The vertical doublet–quartet gap of CoO, by partitioning

CoO has a bond of 1.62 Å, with z pointing from Co to O. Ĥ is the Coulomb Hamiltonian of 15 electrons (20 more are frozen) in 10 orbitals: 7σ² 1δ³ 8σ² 3π⁴ 9σ² 4π² of Hartree–Fock (ROHF) in def2-TZVP, and the virtual combination closest to the MINAO space. Its rounded integrals define a finite-basis problem, not the continuum one. Energies are in mEh, with totals counted from E(ROHF) = −1456.151 Eh. The spin-averaged Fock levels are 7σ −1137 (89% on O), 1δ −659/−224, 8σ −638 (86% on Co), 3π −415 (92% on O), 9σ −341 (65% on O), 4π −203 (94% on Co) and 10σ 84 (69% on Co). Percentages are uncertified weights of orbitals on atoms and, below, of vectors in excitations i → a of the ROHF determinant (only the largest are listed). The active orbitals are then relaxed to minimize the mean energy of the two states below (CASSCF), and keep their names.

Bound G = E(quartet) − E(doublet) between the lowest states of each spin in these orbitals (labels in C₂v), from growing sets of perturbatively selected configurations. Bounds are rounded outwards. Widths are taken from the printed bounds; other table entries, intermediate steps and diagnostics use unrounded values.

As an exception, the bounds on G come from the printed bounds on the two energies. The Ritz bound U is rounded up.

Each set starts from the heaviest configuration (counting degenerate orbitals separately) in its spin's lowest state, as found by an untimed diagonalization. The kept configurations give a Ritz bound U, with residual r. Replacing Ĥ's block among the others by anything smaller gives a lower bound, as a small Schur complement. Two choices are a flat floor q, and a scaled diagonal U + κ(D − U), with D each configuration's mean energy. The best q and κ are found from that whole block, and proved by Cholesky factorizations. For small r, the scaled bound is usually about U − e₂/κ, where e₂ = Σr²/(D − U) is the second-order correction.

The doublet (846 ²A₁ states) starts from ROHF's occupations. Left outside is a state that is 33% 8σ 3π → 4π 10σ, too low for a useful κ. 
kept | ms | U | ‖r‖ | q | flat bound | e₂ | κ | scaled bound | state that limits κ
2 | 110 | 148.5 | 229 | −54 | −203.0 | – | – | – | 33% 8σ 3π → 4π 10σ
7 | 90 | 61.7 | 144 | −53 | −223.6 | – | – | – | 33% 8σ 3π → 4π 10σ
22 | 88 | 42.1 | 97.1 | −52 | −374.3 | – | – | – | 32% 8σ 3π → 4π 10σ
66 | 88 | −17.7 | 200 | −48 | −579.1 | – | – | – | 31% 8σ 3π → 4π 10σ
166 | 200 | −53.1 | 54.2 | 37 | −369.6 | 2.76 | 0.14 | −262.1 | 23% 8σ 9σ → 1δ 10σ
381 | 380 | −60.2 | 43.4 | 95 | −407.9 | 1.49 | 0.28 | −196.5 | 32% 8σ 9σ² → 4π² 10σ
With 166 kept, the scaled bound is 200 under the uncertified −62.163, and the flat one 310. Plain U − e₂ is no bound: with 166 kept it gives −55.86, above that −62.163. The estimate e₂/κ = 5.3 fails in the last row, whose scaled bound is 140 below U.

The quartet (432 ⁴A₁ states) starts from ROHF's occupations. Left outside is a state that is 38% 8σ 3π → 4π 10σ, too low for a useful κ. With a residual norm of 215.24 and q = −38, the flat bound is 2.69 − √(40.69² + 215.24²) ≈ −216.4.
kept | ms | U | ‖r‖ | q | flat bound | e₂ | κ | scaled bound | state that limits κ
1 | 18 | 43.4 | 215 | −38 | −216.4 | – | – | – | 38% 8σ 3π → 4π 10σ
5 | 18 | 14.3 | 229 | −28 | −244.6 | – | – | – | 45% 8σ 3π → 4π 10σ
14 | 36 | −48.1 | 130 | −22 | −347.2 | 27.6 | 0.06 | −337.1 | 44% 8σ 3π → 4π 10σ
43 | 35 | −79.7 | 113 | −22 | −439.2 | 11.4 | 0.13 | −382.3 | 43% 8σ 3π → 4π 10σ
94 | 44 | −93.0 | 44.0 | 88 | −286.3 | 1.52 | 0.31 | −171.1 | 48% 8σ 3π 9σ → 1δ 4π 10σ
194 | 70 | −94.7 | 13.2 | 89 | −215.0 | 0.130 | 0.40 | −153.2 | 38% 8σ 3π 9σ → 1δ 4π 10σ
With 94 kept, the scaled bound is 76 under the uncertified −94.865, and the flat one 190. Plain U − e₂ is no bound: with 14 kept it gives −75.7, above that −94.865. The estimate e₂/κ = 0.33 fails in the last row, whose scaled bound is 58 below U. Ignoring the signs outside the kept 94, as Gershgorin's discs do, would cut κ from 0.31 to −0.40.

Factorizations show that no other symmetry of either spin in this space falls below its bound. Row by row, with the better lower bound, G lies in [−364.9, 246.4], [−306.3, 237.9], [−379.2, 326.2], [−364.6, 499.4], [−118.0, 169.1] and [−93.0, 101.8]. The last is [−2.6, 2.8] eV, with a width of 596% of the uncertified |G| = 32.70 mEh. The order of the two spins is not decided.

Varying Co–O, with new orbitals and about 45% kept:
Co–O | doublet | energy | quartet | energy | G
1.40 Å | ²B₁, 61% 4π → 1δ | [−84.0, 5.7] | ⁴A₁, 71% ROHF's occupations | [−27.8, −24.5] | [−33.5, 59.5]
1.62 Å | ²A₁, 34% 8σ 3π → 4π 10σ | [−196.5, −60.2] | ⁴A₁, 48% ROHF's occupations | [−153.2, −94.7] | [−93.0, 101.8]
1.80 Å | ²A₂, 55% 8σ 3π → 4π 10σ | [−133.7, −70.4] | ⁴A₁, 35% ROHF's occupations | [−140.3, −92.1] | [−69.9, 41.6]
1.90 Å | ²A₂, 61% 8σ 3π → 4π 10σ | [−150.0, −67.9] | ⁴A₁, 39% 8σ 3π → 4π 10σ | [−118.5, −82.5] | [−50.6, 67.5]